Squares of spin sums for a Heisenberg magnet on a graph of six sites and eleven bonds

Site i has spin sᵢ and spin vector Sᵢ (ħ = 1). Enclose the lowest eigenvalue E₀ of
  (a) H = 3S₁·S₂ + 3S₁·S₃ + 2S₂·S₄ + 2S₂·S₅ + 2S₂·S₆ + 2S₃·S₄ + 2S₃·S₅ + 2S₃·S₆ + S₄·S₅ + S₄·S₆ + S₅·S₆, with spin 5/2 on sites 1, 4, 5 and 6; 3/2 on sites 2 and 3
  (b) H = 2S₁·S₂ + 2S₁·S₃ + 2S₂·S₄ + 2S₂·S₅ + 2S₂·S₆ + 2S₃·S₄ + 2S₃·S₅ + 2S₃·S₆ + S₄·S₅ + S₄·S₆ + S₅·S₆, with spin 2 on sites 1, 2 and 3; 5/2 on sites 4, 5 and 6

Bounds are rounded outwards (lower ones down, upper ones up). Percentages come from the rounded numbers as printed, and those for product states are rounded up.

(a) Each Sᵢ² is a number, so any diagonal may be added to the matrix of couplings. The diagonal (4, 25/2, 25/2, 1, 1, 1) makes it positive semidefinite:
  2H + 4S₁² + (25/2)S₂² + (25/2)S₃² + S₄² + S₅² + S₆² = (1/4)(4S₁ + 3S₂ + 3S₃)² + (2S₂ + 2S₃ + S₄ + S₅ + S₆)² + (25/4)(S₂ − S₃)².
So E₀ ≥ −[4·(35/4) + (25/2)·(15/4) + (25/2)·(15/4) + 35/4 + 35/4 + 35/4]/2 = −155/2 = −77.5. Not every square can vanish:
  (4S₁ + 3S₂ + 3S₃)² ≥ 8. With A = S₁ and B = S₂ + S₃ it equals 12(A + B)² + 4A² − 3B², which is least when A + B, A and B have the spins 1/2, 5/2 and 3.
  (2S₂ + 2S₃ + S₄ + S₅ + S₆)² ≥ 3/4. With A = S₂ + S₃ and B = S₄ + S₅ + S₆ it equals 2(A + B)² + 2A² − B², which is least when the spins are 1/2, 0 and 1/2.
  (S₂ − S₃)² ≥ 3. With A = S₂ and B = S₃ it equals −(A + B)² + 2A² + 2B², which is least when the spins are 3, 3/2 and 3/2.
This adds [(1/4)·8 + 3/4 + (25/4)·3]/2, and E₀ ≥ −267/4 = −66.75.

For an upper bound, take coherent spins in a plane, with sites 1 to 6 at 0°, 180°, 180°, 300°, 30°, 30°. Each bond gives its coupling times sᵢsⱼ times a cosine. Leaving out any zeros, ⟨H⟩ = (45/4)·(−1) + (45/4)·(−1) + (15/2)·(−1/2) + (15/2)·(−√3/2) + (15/2)·(−√3/2) + (15/2)·(−1/2) + (15/2)·(−√3/2) + (15/2)·(−√3/2) + 25/4 = −95/4 − 15√3 ≤ −49.7307. For classical vectors of lengths sᵢ the same identity gives H ≥ −50, so no product state is more than 0.6% deeper.

To do better, take the state with
  S₁ + S₄ + S₅ + S₆ (spin 10) and S₂ + S₃ (spin 3) coupled to spin 7 up, with scalar product −33 and ⟨S₁ᶻ⟩ = ⟨S₄ᶻ⟩ = ⟨S₅ᶻ⟩ = ⟨S₆ᶻ⟩ = 77/32, ⟨S₂ᶻ⟩ = ⟨S₃ᶻ⟩ = −21/16
In a group of sites at its largest spin p, Sᵢ acts as sᵢ/p times the group's spin, and an inner bond gives sᵢsⱼ. The moments follow from a rule: if spins p and q are coupled to total spin S with Sᶻ = S, the first has the mean z component [S(S+1) + p(p+1) − q(q+1)]/(2S + 2). This gives ⟨H⟩ = 3·(−33/8) + 3·(−33/8) + 2·(−33/8) + 2·(−33/8) + 2·(−33/8) + 2·(−33/8) + 2·(−33/8) + 2·(−33/8) + 25/4 + 25/4 + 25/4 = −111/2 = −55.5.

Hence −66.75 ≤ E₀ ≤ −55.5, a gap of 20% of the trial energy's depth below the spectrum's mean (at 0). Numerically (uncertified) E₀ ≈ −57.8760, so the lower bound has 79% of the slack.

(b) The diagonal (4, 10, 10, 1, 1, 1) makes the couplings positive semidefinite:
  2H + 4S₁² + 10S₂² + 10S₃² + S₄² + S₅² + S₆² = (2S₁ + S₂ + S₃)² + (2S₂ + 2S₃ + S₄ + S₅ + S₆)² + 5(S₂ − S₃)².
So E₀ ≥ −[4·6 + 10·6 + 10·6 + 35/4 + 35/4 + 35/4]/2 = −681/8 = −85.125. Also
  (2S₁ + S₂ + S₃)² ≥ 4. With A = S₁ and B = S₂ + S₃ it equals 2(A + B)² + 2A² − B², which is least when the spins are 1, 2 and 3.
  (2S₂ + 2S₃ + S₄ + S₅ + S₆)² ≥ 3/4. With A = S₂ + S₃ and B = S₄ + S₅ + S₆ it equals 2(A + B)² + 2A² − B², which is least when the spins are 1/2, 0 and 1/2.
  (S₂ − S₃)² ≥ 4. With A = S₂ and B = S₃ it equals −(A + B)² + 2A² + 2B², which is least when the spins are 4, 2 and 2.
This adds [4 + 3/4 + 5·4]/2, and E₀ ≥ −291/4 = −72.75.

For an upper bound, take coherent spins in a plane, with sites 1 to 6 at 0°, 180°, 180°, 0°, 0°, 0°. Then ⟨H⟩ = 8·(−1) + 8·(−1) + 10·(−1) + 10·(−1) + 10·(−1) + 10·(−1) + 10·(−1) + 10·(−1) + 25/4 + 25/4 + 25/4 = −229/4 = −57.25. For classical vectors the same identity gives H ≥ −459/8, so no product state is more than 0.3% deeper.

To do better, take the state with
  S₁ + S₄ + S₅ + S₆ (spin 19/2) and S₂ + S₃ (spin 4) coupled to spin 11/2 up, with scalar product −42 and ⟨S₁ᶻ⟩ = 462/247, ⟨S₂ᶻ⟩ = ⟨S₃ᶻ⟩ = −22/13, ⟨S₄ᶻ⟩ = ⟨S₅ᶻ⟩ = ⟨S₆ᶻ⟩ = 1155/494
This gives ⟨H⟩ = 2·(−84/19) + 2·(−84/19) + 2·(−105/19) + 2·(−105/19) + 2·(−105/19) + 2·(−105/19) + 2·(−105/19) + 2·(−105/19) + 25/4 + 25/4 + 25/4 = −261/4 = −65.25.

Hence −72.75 ≤ E₀ ≤ −65.25, a gap of 11% of the trial energy's depth below the spectrum's mean (at 0). Numerically E₀ ≈ −65.2500, so the lower bound has all of the slack.